Thermal correlation of the spin-½ XY model on the Lieb lattice with two types of bond at T = 5

The infinite Lieb lattice has sites A, B and C in each cell (x,y). With a bare letter meaning cell 0, the bonds of type 1 are the translates of A–B and A–C; those of type 2 are the translates of A–B(−1,0) and A–C(0,−1). Each site has Pauli matrices X, Y, Z, and H is the sum of −XᵢXⱼ − YᵢYⱼ over bonds of type 1 and (1/2) XᵢXⱼ + (1/2) YᵢYⱼ over bonds of type 2. Bound ⟨X₁X₂⟩, where spin 1 is on A and spin 2 is on B, in any equilibrium state at temperature T = 5 that has all of H's symmetries.

Bounds are rounded outwards (lower ones down, upper ones up), unless marked "about". Gaps come from the printed numbers.

In equilibrium no local operator a can lower the free energy, which gives the energy–entropy balance ⟨a†[H,a]⟩/T ≥ ⟨a†a⟩ ln(⟨a†a⟩/⟨aa†⟩). The right side is convex, and so at least its tangent (1 + t)⟨a†a⟩ − c⟨aa†⟩ whenever c ≥ eᵗ.

Number the nearby sites 3 = C, 4 = B(−1,0), 5 = C(0,−1), 6 = A(1,0). Then [H, X₁] = 2iZ₁Y₂ + 2iZ₁Y₃ − iZ₁Y₄ − iZ₁Y₅ and [H, Z₁] = 2iY₁X₂ − 2iX₁Y₂ + 2iY₁X₃ − 2iX₁Y₃ − iY₁X₄ + iX₁Y₄ − iY₁X₅ + iX₁Y₅, and so on. Symmetry, with complex conjugation, reduces the averages needed below to m₁ = ⟨X₁X₂⟩, m₂ = ⟨Z₁Z₂⟩, m₃ = ⟨X₁X₄⟩, m₄ = ⟨X₁X₆⟩, m₅ = ⟨X₂X₃⟩, m₆ = ⟨X₂X₄⟩ and m₇ = ⟨X₂X₅⟩. Each inequality is scaled to whole numbers.

For a lower bound:
a = Z₂ − iX₁Y₂ + iY₁X₂ has ⟨a†a⟩ = 3 − 4m₁ − 2m₂, ⟨aa†⟩ = 3 + 4m₁ − 2m₂ and ⟨a†[H,a]⟩ = −8 + 24m₁ + 8m₂ − 8m₃ + 4m₄, and with t = 0, c = 1 gives −2 + 16m₁ + 2m₂ − 2m₃ + m₄ ≥ 0.
a = X₂ + X₁ − iY₁Z₂ − iZ₁Y₂ has ⟨a†a⟩ = 4 + 4m₂, ⟨aa†⟩ = 4 + 8m₁ − 4m₂ and ⟨a†[H,a]⟩ = −8 + 8m₁ − 8m₂ − 12m₃, and with t = 1/8, c = 17/15 gives −47 + 320m₁ − 319m₂ − 72m₃ ≥ 0.
The positive operator (1 + X₂X₆)(1 − X₁X₆) gives 1 − m₁ + m₃ − m₄ ≥ 0.
Added with weights 146, 1, 146, these make −193 + 2510m₁ − 27m₂ − 218m₃ ≥ 0. As no m exceeds 1 in size, m₁ ≥ −26/1255, about −0.021.

For an upper bound:
a = X₂ + X₁ + iY₁Z₂ + iZ₁Y₂ has ⟨a†a⟩ = 4 + 8m₁ − 4m₂, ⟨aa†⟩ = 4 + 4m₂ and ⟨a†[H,a]⟩ = 8 + 24m₁ − 8m₂ − 12m₃ − 4m₄ + 8m₅ − 4m₆ − 4m₇, and with t = 1, c = 11/4 gives 23 − 56m₁ + 87m₂ − 12m₃ − 4m₄ + 8m₅ − 4m₆ − 4m₇ ≥ 0.
a = Z₂ + iX₁Y₂ − iY₁X₂ − Z₁ has ⟨a†a⟩ = 4 + 8m₁ − 4m₂, ⟨aa†⟩ = 4 − 8m₁ − 4m₂ and ⟨a†[H,a]⟩ = 16 + 40m₁ − 16m₂ − 12m₃ − 4m₄ + 8m₅ − 4m₆ − 4m₇, and with t = 3/2, c = 9/2 gives 14 − 60m₁ − 14m₂ − 3m₃ − m₄ + 2m₅ − m₆ − m₇ ≥ 0.
Added with weights 1, 6, these make 107 − 416m₁ + 3m₂ − 30m₃ − 10m₄ + 20m₅ − 10m₆ − 10m₇ ≥ 0. As no m exceeds 1 in size, m₁ ≤ 95/208, about 0.457.

Imposing this for every a on k connected sites, at 12 equally spaced t up to ±1.1, with stationarity and positive density matrices on k + 1 sites, is a semidefinite program. Gaps are relative to a 14-site cluster's uncertified 0.19.
k | shapes of k sites | unknown averages | m₁ ≥ | m₁ ≤ | gap | time
1 | 2 | 4 | −0.504 | 1.000 | 792% | 0.1 s
2 | 2 | 14 | 0.132 | 0.282 | 79% | 0.2 s
3 | 5 | 114 | 0.157 | 0.228 | 37% | 3 s

At k = 3, the range is [−0.708, 0.708] without the balance inequalities, [0.155, 0.511] with only the negative t, [0.128, 0.229] with only the positive t, and [0.155, 0.238] with four t up to ±0.9. Leaving out stationarity changes neither end by as much as 0.001. At other temperatures, with the t spaced to suit, it is [0.048, 0.052] at T = 20, [0.091, 0.107] at T = 10, [0.227, 0.466] at T = 5/2 and [0.266, 0.650] at T = 5/4.